A donor in a parabolic dot

The confinement has ω_x = 0.25, ω_y = 1 and ω_z = 2. In effective atomic units and without spin, H = ½p² + 0.03125x² + ½y² + 2z² − 1/r. Enclose E, the lowest level with even parity under x → −x, odd parity under y → −y and even parity under z → −z, in the 3D continuum.

Bounds, including intermediate ones, are rounded outwards (lower ones down, upper ones up), and each ε up to which W ≥ 0 is proved is rounded down. Gaps and percentages come from the printed numbers.

Expanded, H = H₀ − 1/r with H₀ = ½p² + 0.03125x² + ½y² + 2z². Its normal modes have Ω = 0.25 along x; Ω = 1 along y, with one quantum of 1 for the odd parity; Ω = 2 along z. So its spectrum in the sector starts at E₀ = 2.625.

Dropping the harmonic terms leaves the Coulomb level n = 2, so E ≥ −1/8. Giving 0.14p² to the attraction puts its level n = 2 at −0.125/0.28. Then H₀ − 0.14p² starts at 2.625·√0.72 ≥ 2.2273. Together, E ≥ 1.7808. From above, the trial function r e^(−λr) with nℓ, abs(m) = 2p, 1 has ⟨H⟩ = 0.5λ² − 0.5λ + (339/64)/λ², and λ = 1.9 gives E ≤ 2.3223.

To prove E ≥ ε, show that H − ε has no negative eigenvalue. For a share t of the kinetic energy, write H − ε = [t(p² + λ²)/2 − 1/r] + W. The bracket is diagonal in the Sturmians, which are Coulomb functions with the common exponent λ and ⟨1/r⟩ = 1. Its entries are tλn − 1, with n = radial nodes + ℓ + 1, so only the first few are negative. If W ≥ 0, then W ≥ WP(PWP)⁻¹PW for any projector P (Aronszajn), and with P on a few Sturmians that leaves a finite matrix. For one function φ, with w = ⟨s, Wφ⟩ on each Sturmian s, the determinant changes sign, so that one negative eigenvalue is lifted, if ⟨φ, Wφ⟩ + Σw²/(tλn − 1) < 0. Sturmians left out of a table have w = 0.

Take t = 0.204, λ = 2.2 and ε = 1.848. Then H₀ − 0.102p² starts at 2.625·√0.796 ≥ 2.3419. That is at least ε + tλ²/2 = 2.34168, so W ≥ 0. For the single Sturmian φ with nℓ, abs(m) = 2p, 1,
  Wφ = [3.5024/r − 4.268 + 0.03125x² + ½y² + 2z²]φ.
The table has each operator's element between s and φ at λ = 1. By scaling, w is their sum with the weights −4.268/2.2 = −1.94, 0.03125/2.2³ ≈ 0.0029348, 0.5/2.2³ ≈ 0.046957 and 2/2.2³ ≈ 0.18783, plus 3.5024 for s = φ.
s (nℓ, abs(m)) | overlap | x² | y² | z² | w | tλn − 1 | w²/(tλn − 1)
2p, 1 | 2 | 3 | 9 | 3 | 0.6173 | −0.1024 | −3.721
3p, 1 | −1 | −9/2 | −27/2 | −9/2 | 0.4476 | 0.3464 | 0.5784
4p, 1 | 0 | 9√10/10 | 27√10/10 | 9√10/10 | 0.9439 | 0.7952 | 1.120
4f, 3 | 0 | 6 | −6 | 0 | −0.2641 | 0.7952 | 0.08771
4f, 1 | 0 | −2√15/5 | −6√15/5 | 8√15/5 | 0.9412 | 0.7952 | 1.114
5p, 1 | 0 | −3√5/10 | −9√5/10 | −3√5/10 | −0.2225 | 1.244 | 0.03980
5f, 3 | 0 | −3√2/2 | 3√2/2 | 0 | 0.09339 | 1.244 | 0.007011
5f, 1 | 0 | √30/10 | 3√30/10 | −2√30/5 | −0.3327 | 1.244 | 0.08898
The last column and ⟨φ, Wφ⟩ = 0.6173 add up to −0.068 < 0. That lifts the bracket's only negative entry, so E ≥ 1.848.

Now P takes all Sturmians with n ≤ N. The upper bound is Rayleigh–Ritz's in the same shells, with its own λ, and both are checked in interval arithmetic.
N | functions | λ | t | lower | upper | gap/binding | seconds, given λ
2 | 1 | 2.3 | 0.192 | 1.851 | 2.33 | 0.66 | 0.02
3 | 2 | 3 | 0.132 | 1.851 | 2.16 | 0.42 | 0.02
4 | 5 | 2.5 | 0.166 | 1.877 | 1.965 | 0.12 | 0.01
6 | 14 | 3 | 0.1257 | 1.8886 | 1.908 | 0.027 | 0.02
8 | 30 | 3 | 0.1249 | 1.8933 | 1.8969 | 0.0049 | 0.03
11 | 70 | 3 | 0.1247 | 1.89473 | 1.89518 | 6.2e-4 | 0.09
15 | 168 | 4 | 0.07817 | 1.8949036 | 1.8949206 | 2.3e-5 | 0.4
21 | 440 | 4 | 0.07817 | 1.89491114 | 1.89491171 | 7.8e-7 | 3
The binding energy obeys 0.73008829 ≤ E₀ − E ≤ 0.73008886, and relative gaps use its lower end. The earlier lower bounds fall short of the best upper one by 277% (free atom), 16% (shared kinetic energy) and 6.4% (one-function projection).

Keeping only the lowest angular momenta, at N = 15 and the same λ, with t searched afresh:
max ℓ | its weight in ψ at N = 21 (uncertified) | lower | upper
1 | 0.8985 | 1.856 | 2.12
3 | 0.0905 | 1.8855 | 1.929
5 | 0.0096 | 1.8928 | 1.9011
7 | 0.0012 | 1.89452 | 1.8961
9 | 1.6e-4 | 1.894839 | 1.89514

At N = 15 and λ = 4, a small t leaves more Sturmians with tλn < 1, and a large t makes W ≥ 0 fail sooner:
t | 1/(tλ) | W ≥ 0 is proved up to ε = | lower
0.008 | 31.3 | 2.5504 | none found
0.02 | 12.5 | 2.4386 | 1.8930
0.04 | 6.25 | 2.2519 | 1.89464
0.07817 | 3.20 | 1.89495 | 1.8949036
0.15 | 1.67 | 1.2201 | 1.219

The best Ritz function's moments (uncertified), with the first trial's in brackets, are ⟨1/r⟩ ≈ 0.800 (0.950), ⟨x²⟩ ≈ 0.936 (0.416), ⟨y²⟩ ≈ 1.29 (1.25) and ⟨z²⟩ ≈ 0.237 (0.416).

Other levels, bounded the same way:
sector | level | lower | upper | level − E ≥ | ≤
even in x, even in y, even in z | 1 | 0.37221 | 0.37226 | −1.52271 | −1.52265
even in x, even in y, odd in z | 1 | 2.79707 | 2.79708 | 0.90215 | 0.90217
odd in x, even in y, even in z | 1 | 1.32099 | 1.32101 | −0.57393 | −0.57390

The sector's lowest level of H + gz² is concave in g, and its slope is the mean ⟨z²⟩. So the chords between lower bounds at ±g and E ≤ 1.89491171 enclose that mean.
g | lower at g | lower at −g | mean ≥ | ≤
0.009 | 1.89703926 | 1.89277812 | 0.23639 | 0.23707
0.0009 | 1.89512415 | 1.89469771 | 0.2360 | 0.2378
0.00009 | 1.89493244 | 1.89488983 | 0.230 | 0.244